Testing eight moments of four fermion modes

The c are fermion operators, and n = c†c. Does any state have these means?
  (a) ⟨n₁⟩ = 0.32, ⟨n₂⟩ = 0.48, ⟨n₁n₂⟩ = 0.16, ⟨n₁n₄⟩ = 0, ⟨n₂n₃⟩ = 0.16, ⟨n₂n₄⟩ = 0.16, ⟨n₃n₄⟩ = 0.36, ⟨n₂c†₁c₄⟩ = 0.16
  (b) ⟨n₁⟩ = 0.5, ⟨n₂⟩ = 0.95, ⟨n₁n₂⟩ = 0.45, ⟨n₁n₄⟩ = 0.05, ⟨n₂n₃⟩ = 0.45, ⟨n₂n₄⟩ = 0.05, ⟨n₃n₄⟩ = 0, ⟨n₂c†₁c₄⟩ = −0.15
  (c) ⟨n₁⟩ = 0.36, ⟨n₂⟩ = 0.64, ⟨n₁n₂⟩ = 0.32, ⟨n₁n₄⟩ = 0.02, ⟨n₂n₃⟩ = 0, ⟨n₂n₄⟩ = 0.32, ⟨n₃n₄⟩ = 0.32, ⟨n₂c†₁c₄⟩ = −0.32
  (d) ⟨n₁⟩ = 0.48, ⟨n₂⟩ = 0.58, ⟨n₁n₂⟩ = 0.08, ⟨n₁n₄⟩ = 0.32, ⟨n₂n₃⟩ = 0.18, ⟨n₂n₄⟩ = 0.32, ⟨n₃n₄⟩ = 0.02, ⟨n₂c†₁c₄⟩ = 0.16

(a) For A = x₁·n₁c₂ + x₂·c†₁c₄c₂ + x₃·c†₂c₄c₃ with real x, every state has ⟨A†A + AA†⟩ = xᵀMx ≥ 0 (the T2 condition). Here Mᵢⱼ is the real part of ⟨Oᵢ†Oⱼ + OⱼOᵢ†⟩, for the operators O in A. The given means are real, so the adjoint of each operator has the same mean:
  M₁₁ = ⟨n₁⟩; M₁₂ = ⟨n₂c†₁c₄⟩; M₁₃ = 0
  M₂₂ = ⟨n₁⟩ − ⟨n₁n₂⟩ − ⟨n₁n₄⟩ + ⟨n₂n₄⟩; M₂₃ = 0
  M₃₃ = ⟨n₂⟩ − ⟨n₂n₃⟩ − ⟨n₂n₄⟩ + ⟨n₃n₄⟩
With the given numbers, M = [[0.32, 0.16, 0], [0.16, 0.32, 0], [0, 0, 0.52]]. No principal 2 × 2 minor is negative. Completing squares,
  25xᵀMx = 13x₃² + 2(2x₁ + x₂)² + 6x₂².

No square has a negative coefficient, which proves nothing by itself. But the means are those of −2|1100⟩ − 2|1010⟩ − 2|0110⟩ + 2|0101⟩ + 3|0011⟩ (created in the order of the modes), of squared norm 25.

(b) With the given numbers, M = [[0.5, −0.15, 0], [−0.15, 0.05, 0], [0, 0, 0.45]]. Completing squares,
  20xᵀMx = 9x₃² + (−3x₁ + x₂)² + x₁².

The means pass, and are those of 3|1100⟩ + |1001⟩ + 3|0110⟩ + |0101⟩, of squared norm 20.

(c) With the given numbers, M = [[0.36, −0.32, 0], [−0.32, 0.34, 0], [0, 0, 0.64]]. Completing squares,
  50xᵀMx = 32x₃² + (2/9)(9x₁ − 8x₂)² + (25/9)x₂².

The means pass, and are those of 4|1100⟩ + |1010⟩ − |1001⟩ + 4|0101⟩ + 4|0011⟩, of squared norm 50.

(d) With the given numbers, M = [[0.48, 0.16, 0], [0.16, 0.4, 0], [0, 0, 0.1]]. Completing squares,
  50xᵀMx = 5x₃² + (8/3)(3x₁ + x₂)² + (52/3)x₂².

The means pass, and are those of −2|1100⟩ + 2|1010⟩ + 4|1001⟩ + 3|0110⟩ + 4|0101⟩ − |0011⟩, of squared norm 50.